Using the spin of an open shell in a 2-RDM bound: 8 electrons in 6 orbitals of the triplet [N]C(=N)OO with the three bonds at C in one plane

The triplet CH₂N₂O₂ (SMILES [N]C(=N)OO, with its heavy atoms numbered from the left), with the three bonds at C in one plane. Bond lengths in Å: C–N3 1.32. We keep 8 electrons in 6 localized ROHF/6-31G orbitals of the triplet, and freeze the other 30. Filled in the mean field: 1 = sp(N1), 2 = sp(N3), 3 = π(C–N3). Half filled: 4 = p(N1), 5 = p(N1) − p(N3). Empty: 6 = π*(C–N3).

H = Σ h_pq E_pq + ½ Σ (pq|rs)(E_pq E_rs − δ_qr E_ps), where E_pq = a_p†a_q + b_p†b_q, and a and b annihilate up and down electrons. Our bounds are for this finite model, defined by these rounded integrals, with h_pq = h_qp, (pq|rs) = (qp|rs) = (rs|pq) and all others zero. Repulsion integrals under 2 were replaced by their mean field. All energies are in millihartree.
h11 = −3544, h22 = −3087, h33 = −3029, h44 = −3317, h55 = −3253, h66 = −2631, h12 = −6, h14 = −39, h24 = 80, h35 = −138, h36 = 154, h56 = 112
(11|11) = 764, (11|22) = 191, (11|33) = 273, (11|44) = 629, (11|55) = 574, (11|66) = 318, (22|22) = 730, (22|33) = 451, (22|44) = 231, (22|55) = 272, (22|66) = 399, (33|33) = 467, (33|44) = 309, (33|55) = 338, (33|66) = 455, (44|44) = 663, (44|55) = 550, (44|66) = 349, (55|55) = 565, (55|66) = 367, (66|66) = 496
(13|13) = 7, (14|14) = 99, (15|15) = 87, (16|16) = 17, (23|23) = 37, (24|24) = 18, (25|25) = 13, (26|26) = 26, (34|34) = 4, (35|35) = 74, (36|36) = 118, (45|45) = 29, (46|46) = 5, (56|56) = 71
(11|12) = −4, (11|24) = −53, (11|35) = 115, (11|36) = 2, (11|56) = −138, (22|12) = 5, (22|14) = 11, (22|24) = 71, (22|35) = −113, (22|36) = −112, (22|56) = 95, (33|12) = 3, (33|14) = 11, (33|24) = 16, (33|35) = −52, (33|36) = −9, (33|56) = 50, (44|14) = −5, (44|24) = −54, (44|35) = 100, (44|36) = 10, (44|56) = −110, (55|24) = −35, (55|35) = 87, (55|36) = −9, (55|56) = −100, (66|12) = 3, (66|14) = 5, (66|24) = 4, (66|35) = −16, (66|36) = 46, (66|56) = 27
(12|14) = −10, (13|15) = 23, (13|16) = −9, (14|24) = 3, (14|35) = −4, (14|36) = −4, (14|56) = 4, (15|16) = −37, (15|26) = −2, (23|25) = −21, (23|26) = −29, (23|45) = −2, (24|35) = −28, (24|36) = −19, (24|56) = 26, (25|26) = 18, (25|34) = −2, (25|45) = −3, (25|46) = 2, (34|45) = 8, (34|46) = −3, (35|36) = 46, (35|56) = −66, (36|56) = −22, (45|46) = −10

How cheaply can we narrow the window on the energy E of the lowest triplet, and how much comes from its spin alone? The variational 2-RDM (two-electron reduced density matrix) lower bound, or bootstrap, is a semidefinite program. Its unknowns are the one- and two-body moments (expectation values), and it minimizes ⟨H⟩ under conditions that the true state meets. The moments that it finds, the minimizer, need not be those of any state. They can be taken real, and averaged over spin rotations and the changes of orbitals' signs that leave H unchanged. For an open shell, averaging over rotations makes the program smaller but the bound weaker. We start with the sum rules ⟨N⟩ = 8, ⟨E_pq N⟩ = 8⟨E_pq⟩ and ⟨S²⟩ = 2, and with ⟨O†O⟩ ≥ 0 for every O that removes two electrons (the P condition), adds two (Q) or moves one (G). Our plan from the start is to take the state with Sz = S in place of the average over rotations. In the first step we compare that with some cheap conditions, and then we set a target for the gap. At each later step we try further conditions, going on to larger ones, up to a limit, if none gains much. We shortlist them by their results, and from that list keep the cheapest that meets the target, or else the cheapest that gains at least three quarters as much as the best.

For orbital 1, say, α1 = a1†a1, β1 = b1†b1, α1′ = 1 − α1, n1 = E11, m1 = 2 − n1, q1 = n1 − 1, S1 is its spin, and z1, s1 and d1 project on zero, single and double occupation. A configuration lists the number of electrons in each orbital. The upper bound comes from a trial state, here the lowest triplet eigenvector, at −15469.116. Its main configurations, with their weights rounded down, are 222110 90.0%, 221111 5.0%, 220112 1.8%, 221120 1.8%, 222101 0.41%, 220121 0.34%. Numbers are computed in floating point unless they are called proved. Proved bounds are rounded outwards. Unproved energies and gains can be off by 1 in their last digit, as we round them so that they add up. Working uses the printed numbers, an expectation value given without working uses the unrounded moments, and a 0 may be a small number rounded.

Step 1. P, Q and G give −15474.631, which leaves a gap of 5.515. We show a few of the moments, rounded, in units of 10⁻⁴. We mostly pick ones that differ a lot from the trial state's, or that a test below depends on.
moment | meaning | trial state | minimizer
d6 | π*(C–N3) doubly occupied | 196 | 339
m2n6 | holes in sp(N3) times electrons in π*(C–N3) | 33 | 109
m3n6 | holes in π(C–N3) times electrons in π*(C–N3) | 1341 | 1579
S3·S4 | spin correlation of π(C–N3) and p(N1) | 121 | 204
S4·S6 | spin correlation of p(N1) and π*(C–N3) | 40 | 123
E53 | an electron from π(C–N3) to orbital 5 | 1604 | 1603
E63² | a pair from π(C–N3) to π*(C–N3) | −2595 | −3085
Against the trial state, the minimizer changes the terms of H that move no electrons by +6.68. Among the others, it saves most on moving a pair from π(C–N3) to π*(C–N3) (−5.79).

In this step we search separately for inequalities that involve the total spin, and reserve up to two numbered tests for them, even if other kinds of test promise more. To find the other numbered tests, we scan thousands of simple inequalities at the minimizer, and pick a few that it breaks, favouring short ones with a large estimated gain.

(1) While p(N1) holds one electron, the other orbitals have spin ½ or 3/2, to make 1 in all. Then S4·S = ½(S² + S4² − (S − S4)²) is 1 or −½. So S4·S ≤ s4.
⟨S4·S⟩ = ⟨¾ s4 + S1·S4 + S2·S4 + S3·S4 + S4·S5 + S4·S6⟩ = ¾(9961) + 3 + (−25) + 204 + 2369 + 123 ≈ 10145
⟨s4 − S4·S⟩ = 9961 − 10145 = −184, which is impossible. The trial state gives 13.4.

(2) An odd number of electrons in sp(N3), π(C–N3), orbital 5 and π*(C–N3) leaves a net spin. With Y = m2 + m3 − q5 − n6 and T = S2 + S3 + S5 + S6, Y + 2Tz is odd, so its square is at least 1, and averaging over rotations gives 3Y² + 4T² ≥ 3.
⟨Y²⟩ = ⟨1 + m2 + m3 + n6 + 2 z2 + 2 z3 − s5 + 2 d6 + 2 m2m3 − 2 m2q5 − 2 m2n6 − 2 m3q5 − 2 m3n6 + 2 q5n6⟩ = 10000 + 77 + 1185 + 1070 + 2(10) + 2(293) − 9662 + 2(339) + 2(35) − 2(−8) − 2(109) − 2(303) − 2(1579) + 2(2) = 62
⟨T²⟩ = ⟨¾ s2 + ¾ s3 + ¾ s5 + ¾ s6 + 2 S2·S3 + 2 S2·S5 + 2 S2·S6 + 2 S3·S5 + 2 S3·S6 + 2 S5·S6⟩ = ¾(56) + ¾(599) + ¾(9662) + ¾(392) + 2(1) + 2(−21) + 2(−9) + 2(−170) + 2(79) + 2(−322) ≈ 7148
⟨3Y² + 4T² − 3⟩ = 3(62) + 4(7148) − 30000 = −1222, which is impossible. The trial state gives 462. Mixing in 1222/1684 ≈ 73% of the trial state would repair it, so alone it can close at most that much of the gap.

(3) W = S5·S6 − S4·S6 vanishes unless π*(C–N3) has an unpaired electron. If only orbital 5 has one too, W ≥ −¾, and if only 4 has, W ≥ −¼. If both have, W is 0 in the quartet and ±½√3 in the doublets. So, rounding down, W ≥ −⅞ s6.
⟨⅞ s6 + S5·S6 − S4·S6⟩ = ⅞(392) + (−322) − 123 = −102, which is impossible. The trial state gives 189.

Erdahl's T1 condition is ⟨O†O + OO†⟩ ≥ 0 for any sum O of products of three annihilators. The three-body terms cancel. T2 is like T1, but for products of a creator followed by two annihilators. Braces limit O to some orbitals. Three sets in braces give the orbitals for each of O's three factors. We can ask that a few orbitals have a positive reduced density matrix, with only the electron numbers and spins that the other orbitals can complete. Its higher moments are new unknowns, shared with any other condition on those orbitals.
A condition's cost is its number of Lagrange multipliers: one for an equation or inequality, and r(r + 1)/2 for each spin block with r rows, which makes 2034 for P, Q and G. Its least eigenvalue is that of its matrix at the current minimizer, in the moments' units, with a row for each distinct product of operators. Its gain is the rise in the bound when we add it and solve again. A density matrix has a row for each allowed state. Higher moments are chosen to make the least eigenvalue as large as possible, even where kept conditions share them.
Instead of averaging over rotations, we can take the member |ψ⟩ of the multiplet with Sz = S. Its up and down moments are then separate unknowns, the sum rules say that N↑ − 5, N↓ − 3 and S₊ = Σ a_p†b_p annihilate it, and each block has one change in Sz instead of one spin.
To search for good orbitals for a type of condition, we estimate the gains of many choices, solve with up to three of the most promising, and list the best. Other candidates may just take the orbitals of a numbered test. In all we solve with 14 conditions, and list 10.
condition | cost | least eigenvalue | gain
(2) alone | 1 | – | 0.498
(1) alone | 1 | – | 0.957
(1) for every choice of orbitals | 6 | – | 1.129
density matrix of {4,5,6} | 77 | −18 | 0.845
T2 on {2,4}†{5,6}{3,5,6} | 157 | −139 | 2.146
T1 on {3,4,5,6} | 220 | −109 | 1.264
density matrices of {3,4,6}, {3,5,6} and {4,5,6} | 231 | −20 | 2.495
density matrix of {2,3,5,6} | 426 | −3.8 | 2.501
T1 on {3,5,6}{3,5,6}{1,2,4,5,6} | 685 | −125 | 1.950
P, Q and G for Sz = S | 5772 | – | 5.275
Taking Sz = S gains most in this table, but we put a low cap on the others' cost. Adding all of T1 instead would gain 2.418 at a cost of 2695. As planned, we take Sz = S from now on, and the gap falls to 0.240. We set a target of 0.02.

Step 2. The unit is now 10⁻⁵.
moment | meaning | trial state | minimizer
z1 | sp(N1) empty | 106 | 120
m1q4 | holes in sp(N1) times excess electrons in p(N1) | 19 | 169
α2 − β2 | spin density of sp(N3) | 288 | 383
α4 − β4 | spin density of p(N1) | 99564 | 99464
E42E65 | electrons from sp(N3) to p(N1) and from orbital 5 to π*(C–N3) | −2690 | −3094

(4) This tests the amplitude for moving an electron from orbital 5 to π*(C–N3) with the T1 operators u = b1b4b5, v = b1b4b6 and w = b1b3b4, writing (u,v) for ⟨u†v + vu†⟩.
(u,u) = ⟨β1β4β5 + β1′β4′β5′⟩ = ⟨β1′ − β1′β4 − β1′β5 + β4β5⟩ = 151 − 110 − 122 + 155 = 74
(v,v) = ⟨β1β4β6 + β1′β4′β6′⟩ = ⟨β1′ − β1′β4 − β1′β6 + β4β6⟩ = 151 − 110 − 46 + 107 = 102
(w,w) = ⟨β1β3β4 + β1′β3′β4′⟩ = ⟨β4 + β1′β3′ − β1′β4 − β3′β4⟩ = 467 + 34 − 110 − 232 = 159
(u,v) = ⟨−b6†b5β1′ + b6†b5β4⟩ = −(−25) + 90 = 115
(u,w) = ⟨b5†b3β1′ − b5†b3β4⟩ = 4 − (−102) = 106
(v,w) = ⟨b6†b3β1′ − b6†b3β4⟩ = 19 − (−33) = 52
For O = 3u − 2v − w, (O,O) = 9(74) + 4(102) + 159 − 12(115) − 6(106) + 4(52) = −575, which is impossible. The trial state gives 167.

(5) X = α1′ + β4 − β1′ takes integer values, so X(X − 1) ≥ 0.
⟨½X(X − 1)⟩ = ⟨β1′ − α1′β1′ + α1′β4 − β1′β4⟩ = 151 − 120 + 60 − 110 = −19, which is impossible. The trial state gives 1.8.

T2′ extends T2 by letting each of its two squares add its own single annihilators, on any of the same orbitals, to O. Spin-resolved P, Q and G count only the part of O|ψ⟩ whose spin equals its Sz = M ≥ 0. With O′ = [S₊, O] and O″ = [S₊, O′], its squared norm is ⟨O†O⟩ − ⟨O′†O′⟩/(2M + 2) + ⟨O″†O″⟩/(2(2M + 2)(2M + 3)).
We solve with 15 conditions, and list 11.
condition | cost | least eigenvalue | gain
(4) with any coefficients | 6 | −42 | 0.049
density matrix of {1,4} | 21 | – | 0.008
T1 on {1}{4}{3,5,6} | 102 | −42 | 0.049
T2 on {1,4} | 116 | −20 | 0.007
T2′ on {1,4} | 216 | −20 | 0.007
density matrices of {1,2,4}, {1,3,4} and {1,4,5} | 348 | – | 0.014
T1 on {2,4}{3,6}{3,5,6} | 548 | −65 | 0.135
T2 on {1,2,4}†{1}{3,5,6} | 846 | −49 | 0.024
spin-resolved Q | 906 | −11 | 0.004
spin-resolved P | 906 | 8.9 | 0.000
spin-resolved G | 3960 | −10 | 0.017
We keep T1 on {2,4}{3,6}{3,5,6}, and the gap falls to 0.105.

Step 3.
moment | meaning | trial state | minimizer
m1n6 | holes in sp(N1) times electrons in π*(C–N3) | 261 | 303
m1q4 | holes in sp(N1) times excess electrons in p(N1) | 19 | 86
α2 − β2 | spin density of sp(N3) | 288 | 329
α4 − β4 | spin density of p(N1) | 99564 | 99513
S2·S4 | spin correlation of sp(N3) and p(N1) | 0 | −2

(6) This tests the amplitude for moving an electron from orbital 5 to π*(C–N3) with the T1 operators u = b1b3b5, v = b1b5b6, w = b1b3b6 and x = b3b4b5.
(u,u) = ⟨β1β3β5 + β1′β3′β5′⟩ = ⟨β5 + β1′β3′ − β1′β5 − β3′β5⟩ = 20
(v,v) = ⟨β1β5β6 + β1′β5′β6′⟩ = ⟨β1′ − β1′β5 − β1′β6 + β5β6⟩ = 8
(w,w) = ⟨β1β3β6 + β1′β3′β6′⟩ = ⟨β6 + β1′β3′ − β1′β6 − β3′β6⟩ = 30
(x,x) = ⟨β3β4β5 + β3′β4′β5′⟩ = ⟨β3′ − β3′β4 − β3′β5 + β4β5⟩ = 3380
(u,v) = ⟨b6†b3β1′ − b6†b3β5⟩ = 8
(u,w) = ⟨b6†b5 − b6†b5β1′ − b6†b5β3′⟩ = 14
(u,x) = ⟨b4†b1β3′ − b4†b1β5⟩ = 125
(v,w) = ⟨−b5†b3β1′ + b5†b3β6⟩ = −4
(v,x) = ⟨−b1†b6†b4b3⟩ = −20
(w,x) = ⟨−b1†b6†b5b4⟩ = −142
For O = 15u − 13v − 11w − x, (O,O) = 225(20) + 169(8) + 121(30) + 3380 − 390(8) − 330(14) − 30(125) + 286(−4) + 26(−20) + 22(−142) = −3416, which is impossible. The trial state gives 782. So alone it can close at most 3416/4198 ≈ 81% of the gap.

(7) X = α2′ + β4 − β2′ takes integer values, so X(X − 1) ≥ 0.
⟨½X(X − 1)⟩ = ⟨β2′ − α2′β2′ + α2′β4 − β2′β4⟩ = 373 − 41 + 0 − 337 = −5, which is impossible. The trial state gives 2.5. So alone it can close at most 5/7.5 ≈ 67% of the gap.

We solve with 28 conditions, and list 12. From a long list like this one we also drop some at random, but never the best of all.
condition | cost | least eigenvalue | gain
(7) alone | 1 | – | 0.001
(6) alone | 1 | – | 0.001
(4) with any coefficients | 6 | 11 | 0.000
(7) for every choice of orbitals | 30 | – | 0.001
T1 on {1}{3,5,6}{3,5,6} | 168 | −11 | 0.001
T1 on {1,4}{3,6}{5,6} | 462 | −7.4 | 0.002
spin-resolved Q | 906 | −3.0 | 0.000
spin-resolved P | 906 | 4.9 | 0.000
T1 on {1,2,3,5,6} | 2660 | −19 | 0.011
spin-resolved G | 3960 | −9.1 | 0.011
T2 on {1,2,4}†{1,3,5,6}{1,3,5,6} | 4764 | −15 | 0.006
T1 on {3,4,5,6}{3,4,5,6}{1,2,4,5,6} | 4964 | −17 | 0.025
The last addition has cut the gain of (4) with any coefficients from 0.049 to 0.000. We keep T1 on {3,4,5,6}{3,4,5,6}{1,2,4,5,6}, and the gap falls to 0.080.

Step 4.
moment | meaning | trial state | minimizer
m1m2 | holes in sp(N1) times holes in sp(N3) | 7 | 63
m1q4 | holes in sp(N1) times excess electrons in p(N1) | 19 | 94
α2 − β2 | spin density of sp(N3) | 288 | 321
α4 − β4 | spin density of p(N1) | 99564 | 99522
E51E61 | electrons from sp(N1) to orbital 5 and from sp(N1) to π*(C–N3) | 3052 | 3159
Against the trial state, the minimizer changes the terms of H that move no electrons by +0.096. Among the others, it saves most on moving two electrons from sp(N1) to orbital 5 and π*(C–N3) (−0.079), then two electrons from sp(N3) and orbital 5 to p(N1) and π*(C–N3) (−0.075), then an electron from sp(N3) to p(N1) (−0.037).

(8) X = α4 + β4 − β1′ − β2′ takes integer values, so X(X − 1) ≥ 0.
⟨½X(X − 1)⟩ = ⟨β1′ + β2′ + β1′β2′ − β1′α4 − β1′β4 − β2′α4 − β2′β4 + α4β4⟩ = 147 + 366 + 35 − 147 − 61 − 364 − 326 + 343 = −7, which is impossible. The trial state gives 2.5. So alone it can close at most 7/9.5 ≈ 74% of the gap.

We solve with 12 conditions, and list 10.
condition | cost | least eigenvalue | gain
(8) alone | 1 | – | 0.001
density matrices of {1,2,4}, {2,3,4}, {2,4,5} and {2,4,6} | 464 | – | 0.005
spin-resolved Q | 906 | −1.8 | 0.002
spin-resolved P | 906 | 7.2 | 0.000
T2 on {1,2,4} | 1422 | −3.3 | 0.001
T2′ on {1,2,4} | 1896 | −3.3 | 0.001
spin-resolved G | 3960 | −5.7 | 0.011
all of T1 | 8610 | −19 | 0.036
T2′ on {1,3,5,6} | 9912 | −4.2 | 0.005
T2 on {1,2,3,4,6}†{1,2,4,6}{1,2,4,6} | 13140 | −4.0 | 0.002
We keep all of T1, and the gap falls to 0.044.

Step 5.
moment | meaning | trial state | minimizer
m1m2 | holes in sp(N1) times holes in sp(N3) | 7 | 32
m1q4 | holes in sp(N1) times excess electrons in p(N1) | 19 | 46
α4 − β4 | spin density of p(N1) | 99564 | 99545
α5 − β5 | spin density of orbital 5 | 91167 | 91152
E42E65 | electrons from sp(N3) to p(N1) and from orbital 5 to π*(C–N3) | −2690 | −2779

A triangle inequality says that the probabilities of an occupation pattern on three spin orbitals and of its opposite have a nonnegative sum.
condition | cost | least eigenvalue | gain
all triangle inequalities | 880 | 0.43 | 0.000
spin-resolved P | 906 | 0.79 | 0.000
spin-resolved Q | 906 | −0.83 | 0.001
spin-resolved G | 3960 | −3.5 | 0.005
T2 on {1,2,4,6} | 8432 | −5.6 | 0.001
T2′ on {1,4,5,6} | 9912 | −0.41 | 0.001
T2′ on {2,3,5,6}†{2,5,6}{1,2,3,4,5,6} | 30744 | −8.7 | 0.023
We keep T2′ on {2,3,5,6}†{2,5,6}{1,2,3,4,5,6}, and the gap falls to 0.021.

We stop here, as the bound is within 0.03 of the exact energy.

The bound falls short of the target. All three spin-resolved conditions, in place of our additions, would leave 0.218. Leaving out each addition in turn would lose 0.000, 0.000, 0.024 and 0.023. For comparison, P, Q and G for Sz = S would leave 0.044 with all of T1 at a cost of 8610, or 0.000 with all of T2′ at a cost of 109632.

For the conditions that we kept, the Lagrange multipliers write H as a constant plus terms with nonnegative expectation values (a sum-of-squares certificate, too long to print). Rounding them and the trial state, checking in exact arithmetic and rounding the result outwards proves −15469.137 ≤ E ≤ −15469.116.
Evaluating the certificate in the trial state shows where the remaining gap is, rounded so as to add up: 0.001 in Q, 0.002 in G, 0.014 in all of T1 and 0.004 in T2′ on {2,3,5,6}†{2,5,6}{1,2,3,4,5,6}. The other conditions have under 0.001 each.